Moment bounds for a dimer of e_g ions with five electrons

The cluster has four orbitals and five electrons, with model parameters in eV:
- ion A: orbitals z² and x²−y² at ε = 0, with z² raised by 1; U = 4, J = 0.8
- ion B: orbitals z² and x²−y² at ε = −2, with z² raised by 1; U = 4, J = 0.8
Each atom has Σ εᵢnᵢ + U Σ nᵢ↑nᵢ↓, plus Kanamori's (U − 5J/2)nᵢnⱼ − 2J Sᵢ·Sⱼ + J(c†ᵢ↑c†ᵢ↓cⱼ↓cⱼ↑ + h.c.) for each pair of its orbitals. The hopping −t Σσ (c†ᵢσ cⱼσ + h.c.) has t = 0.2 for A(z²)–B(z²); t = 0.1 for A(x²−y²)–B(x²−y²).

E(S) is this finite model's lowest energy with total spin S, measured from 5.6 eV, the rounded minimum without hopping. Do high-degree operators on single atoms or bilinears between atoms give the better lower bound?

Bounds are rounded outwards (lower ones down, upper ones up). Gaps and percentages come from the printed numbers, and those marked ≤ are rounded up.

Writing n(s) for n electrons with spin s, the interacting atoms have these lowest energies at and near their fillings:
- A: 1(1/2) at 0; 2(0) at 3.719; 2(1) at 2.6; 3(1/2) at 9
- B: 2(0) at −0.281; 2(1) at −1.4; 3(1/2) at 3; 4(0) at 10

Without hopping, a lowest state has 2(1) on A and 3(1/2) on B, at 2.6 + 3. With it, numerical eigenvectors give E(1/2) ≤ −0.03098 and E(3/2) ≤ −0.00498. For certified lower bounds we minimize ⟨H⟩ over symmetric moments that make ⟨X†Y⟩ positive semidefinite for X and Y in one list for the whole cluster, in a state annihilated by Σnᵢ − 5, by the total Sᶻ − S and S⁺, and by operators that lead to an impossible sector. The list always has 1, c, c† and the bilinears within each atom.

One route adds the bilinears between atoms, which gives the D, Q and G conditions. The other makes each interacting atom's density matrix positive, and adds the spin-½ parts of its cubic operators c†cc and quintic ones c†c†ccc, with adjoints, in which just one orbital, a hopping one, appears an odd number of times. For example, with A's orbitals numbered in order, the commutator of c₁↑ with that atom's energy is c₁↑ + 4n₁↓c₁↑ + 1.6n₂↑c₁↑ + 2.4n₂↓c₁↑ − 0.8S⁻₂c₁↓ + 0.8c†₁↓c₂↓c₂↑. Spin dressing adds Sᶻc↑ + S⁻c↓, with an ion's spin and another atom's hopping electron.

constraints | moments for each S | seconds | E(1/2) ≥ | E(3/2) ≥ | gap/|E(1/2)|
atomic density matrices | 80, 80 | 0.1 | −0.306 | −0.00499 | 888%
those + cubic | 176, 176 | 0.5 | −0.0344 | −0.00499 | 11%
those + cubic + quintic | 400, 400 | 0.9 | −0.0340 | −0.00499 | 9.7%
DQG | 110, 110 | 0.1 | −0.03101 | −0.00499 | ≤0.10%
DQG + atomic density matrices | 120, 120 | 0.4 | −0.03101 | −0.00499 | ≤0.10%
both routes | 408, 408 | 0.9 | −0.03099 | −0.00499 | ≤0.04%
both + spin dressing | 456, 456 | 1.3 | −0.03099 | −0.00499 | ≤0.04%

For the doublet, which hopping takes down to −0.0310 eV, DQG ends within 0.03 meV, while the atomic route leaves 3.02 meV. The trial states put the quartet 26 meV above the doublet, and the table proves at least 25.99 meV. These are some uncertified optimal moments for S = 1/2, each rounded on its own, where a hop is Σσ (c†c + h.c.).

mean of | first row | with cubic | DQG | last row | trial state, symmetrized
electrons in A(z²) | 1.000 | 1.001 | 1.000 | 1.000 | 1.000
electrons in A(x²−y²) | 1.000 | 1.002 | 1.001 | 1.001 | 1.001
electrons in B(z²) | 1.012 | 1.000 | 1.000 | 1.000 | 1.000
electrons in B(x²−y²) | 1.988 | 1.996 | 1.999 | 1.999 | 1.999
spin squared on A | 1.970 | 1.988 | 1.990 | 1.990 | 1.990
spin squared on B | 0.750 | 0.749 | 0.746 | 0.746 | 0.746
hop A(z²)–B(z²) | 1.599 | 0.291 | 0.276 | 0.276 | 0.276
hop A(x²−y²)–B(x²−y²) | 0.222 | 0.113 | 0.069 | 0.068 | 0.068
spin product of A and B | −0.985 | −0.993 | −0.993 | −0.993 | −0.993

Scaling every hopping changes the comparison as follows, leaving out S = 3/2 (within 1 meV throughout) and rows with a trial energy above −0.005 eV.

S | factor | E(S) ≤ | with cubic | gap | DQG | gap
1/2 | 0.5 | −0.007734 | −0.00851 | 10% | −0.007738 | ≤0.06%
1/2 | 2 | −0.12454 | −0.1401 | 12% | −0.12461 | 0.056%
1/2 | 4 | −0.5002 | −0.5548 | 11% | −0.5015 | 0.26%